Free energy of a spin-1 Heisenberg cluster of seven sites

Quantum spins a, b, c, d, e, f, g of size 1 have H = ΣJ S·S′ = a·b + a·c + a·e + a·f − (b·e + c·d + d·g). With ħ and Boltzmann's constant 1, bound F = −T ln Z at T = 1.

Bounds are rounded outwards (lower ones down, upper ones up), and the gaps between them come from the printed numbers.

There are 3⁷ = 2187 states. With X = S(S + 1) = 2, the means mₙ of Hⁿ over them are m₁ = 0, m₂ = ΣJ²XX′/3 = (4×2² + 3×2²)/3 = 28/3 and, with one triangle, abe, m₃ = (2/3)ΣΠ(JX) − ΣJ³XX′/6 = (2/3)(−8) − 4/6 = −6. Exact integer traces give the next ones as 680/3, −10490/27, 23984/3, −617050/27.

Adding angular momenta, a·(b + c + e + f) ≥ −5, −b·e ≥ −1 and −d·(c + g) ≥ −2, so H ≥ −8. Likewise a·(b + c + e + f) ≤ 4, −b·e ≤ 2 and −d·(c + g) ≤ 3, so H ≤ 9.

Z/2187 is the mean over the spectrum of φ(x) = exp(−x), whose derivatives alternate in sign. A Gauss, Radau or Lobatto rule replaces the spectrum by a few weighted nodes with the same first K moments. It fixes none, one or both of those two ends as nodes, and the others are the roots of an orthogonal polynomial. By Hermite's remainder it overestimates Z if it has a node at −8, and otherwise underestimates it.
K = 2: Radau gives (7/55) φ(−8) + (48/55) φ(7/6) ≈ 379.4 + 0.3, so F ≥ −13.630.
   Radau gives (243/271) φ(−28/27) + (28/271) φ(9) ≈ 2.529 + 1×10⁻⁵, so F ≤ −8.618.
K = 3: Lobatto gives 0.08230 φ(−8) + 0.8681 φ(23/94) + 0.04956 φ(9) ≈ 245.3 + 0.7 + 6×10⁻⁶, so F ≥ −13.196.
   Gauss, from the roots of 42x² + 27x − 392, gives 0.44768 φ(−3.3933) + 0.5523 φ(2.750) ≈ 13.325 + 0.035, so F ≤ −10.282.
K = 4: Radau, from the roots of 1040x² − 1774x − 6857, gives 0.038564 φ(−8) + 0.5752 φ(−1.853) + 0.3862 φ(3.559) ≈ 115.0 + 3.7 + 0.01, so F ≥ −12.467.
   Radau, from the roots of 3253x² + 7587x − 24662, gives 0.32727 φ(−4.1563) + 0.65417 φ(1.824) + 0.018558 φ(9) ≈ 20.89 + 0.11 + 2×10⁻⁶, so F ≤ −10.734.
K = 5: Lobatto, from the roots of 552753x² − 96049x − 3851650, gives 0.029107 φ(−8) + 0.4682 φ(−2.554) + 0.4935 φ(2.728) + 0.009172 φ(9) ≈ 86.77 + 6.02 + 0.03 + 1×10⁻⁶, so F ≥ −12.221.
   Gauss, from the roots of x³ + 1.3766x² − 23.401x − 6.8484, gives 0.15984 φ(−5.4440) + 0.6006 φ(−0.2888) + 0.2396 φ(4.356) ≈ 36.98 + 0.80 + 0.003, so F ≤ −11.322.
K = 6: Radau, from the roots of x³ − 1.915x² − 17.79x + 14.86, gives 0.018893 φ(−8) + 0.2772 φ(−3.798) + 0.5476 φ(0.7955) + 0.1563 φ(4.918) ≈ 56.32 + 12.37 + 0.25 + 0.001, so F ≥ −11.924.
   Radau, from the roots of x³ + 3.3890x² − 18.707x − 22.105, gives 0.11589 φ(−5.9187) + 0.54073 φ(−1.045) + 0.33904 φ(3.575) + 0.0043365 φ(9) ≈ 43.10 + 1.54 + 0.01 + 5×10⁻⁷, so F ≤ −11.489.

Twenty traces took 4 s. Gaps are relative to −T ln 2187 − F, which is 4.05 at the last row's midpoint, and some odd K are skipped.
K | F ≥ | F ≤ | gap
6 | −11.924 | −11.489 | 11%
7 | −11.842 | −11.655 | 4.6%
8 | −11.769 | −11.695 | 1.8%
9 | −11.752 | −11.725 | 0.67%
10 | −11.7399 | −11.7314 | 0.21%
12 | −11.73669 | −11.73597 | 0.018%
14 | −11.736448 | −11.736404 | 0.0011%
16 | −11.7364321 | −11.7364300 | 5.2×10⁻⁵%
For the lower bound at K = 6, the bond-by-bond floor −11 gives −12.700, and the floor −7.96 from a certified diagonalization gives −11.916.

The susceptibility has χT = tr M²e^(−H/T)/Z, with M = ΣSᶻ. The same rules bound that trace, on the spectrum weighted by M², and it is divided by the opposite bound on Z. The mean of M² over all states is ΣX/3 = 14/3, that of M²H is (2/9)ΣJXX′ = 8/9, and higher powers of H give 1220/27, −236/9, 95156/81, −189148/81. With K = 12:
T | F ≥ | F ≤ | χT ≥ | χT ≤
4 | −31.963 | −31.962 | 4.556 | 4.557
2 | −17.731 | −17.730 | 4.816 | 4.817
1 | −11.737 | −11.735 | 5.977 | 5.986
1/2 | −9.50 | −9.46 | 7.33 | 8.23
1/4 | −8.69 | −8.50 | 5.25 | 17.19